Ground state of 10 particles with the logarithmic repulsion −ln r on an open cylinder

10 identical classical particles lie on the cylinder ρ = 1, 0 ≤ z ≤ 4 (ρ is the distance from the z axis). Each of the 45 pairs adds v = −ln r, with r the straight-line distance. Enclose the lowest energy E₀ over all configurations.

Bounds, including the cost of any other n, are rounded outwards (lower ones down, upper ones up). Gaps come from the printed bounds.

The tangent in r² at r = 3.33 gives v ≥ −0.70298 − 0.045091r² (rounded outwards). All points lie in a ball of squared radius 5, so Σ_pairs r² ≤ 500, and E₀ ≥ −54.2. A regular 10-gon at ρ = 1 has the distances 0.618, 1.176, 1.618, 1.902, 2. Unrounded, they give v = 0.481, −0.162, −0.481, −0.643, −0.693, so E₀ ≤ −11.5.

The best of 600 numerical descents (point group D5d), with its particles grouped by place on the meridian, and with distances and energies from the unrounded positions:
particles | ρ | z | azimuths φ (°) | nearest r | Σv within
5 | 1 | 0 | 0 72 144 216 288 | 1.176 | −4.02359
5 | 1 | 4 | 36 108 180 252 324 | 1.176 | −4.02359
Pairs between rows add −36.09089. The total, verified and rounded up, gives E₀ ≤ −44.13807.

Let K(x, x′) = Σ_m K_m(s, s′) cos m(φ − φ′), s being the place on the meridian. If each K_m is a positive semidefinite form in a few functions of s, then Σ_ij K, with i = j included, is a sum of squares. Subtracting it and sharing the one-body terms among the pairs gives E₀ ≥ 45 min [v − 2K(x, x′) + W(x) + W(x′)] with W = −K(x, x)/9. With functions adapted to the trial configuration above, a semidefinite program picks K at sampled positions, and the minimum is then bounded rigorously on small cells that cover all positions. Its dual, the relaxed optimum, is a pair distribution that no configuration need have. The table gives its (uncertified) particle count and mean z in zones cut midway between the rows above. Gaps are relative to 10a|v′(a)| = 10.0, with a = 1.18 the median nearest distance.
functions for m = 0, 1, … | relaxed optimum | lower bound | gap | seconds
4 2 | 5 at 0.13, 5 at 3.87 | −45.52 | 14% | 6.2
5 3 1 | 5 at ≈0, 5 at 4 | −45.25 | 11% | 6.5
6 5 4 2 | 5 at ≈0, 5 at 4 | −44.13834 | 0.0027% | 7.1

A harmonic costs nothing on a thin ring where its own sum vanishes. On the trial's first row of 5, the unrounded angles give Σ_ij cos m(φ − φ′) = 0 for m = 1 to 3. Most of the best kernel's gap of 0.00027 is lost in passing from sampled positions to whole cells.

The number n of particles with z < 2 is 5 in the trial and 5 in the best kernel's relaxed optimum. Once n is fixed, pairs with two, one or no particles there can have separate minima. For n = 5 a new kernel gives 10 × (−0.98053332) + 25 × (−0.98110516) + 10 × (−0.98053351) ≥ −44.13830. One more kernel is made for n = 0 to 4 together and one for n = 6 to 10 together (20 s in all), and each n takes the best bound from any kernel, the earlier ones included:
n | E, at least
0 to 2 | −41.96640
3 | −42.83368
4 | −43.75385
5 | −44.13830
6 | −43.76369
7 | −42.84647
8 to 10 | −42.00193
Every ground state thus has n = 5, and any other n costs at least 0.37 more. In all, −44.13830 ≤ E₀ ≤ −44.13807, a gap of 0.0023% against the tangent's 101%.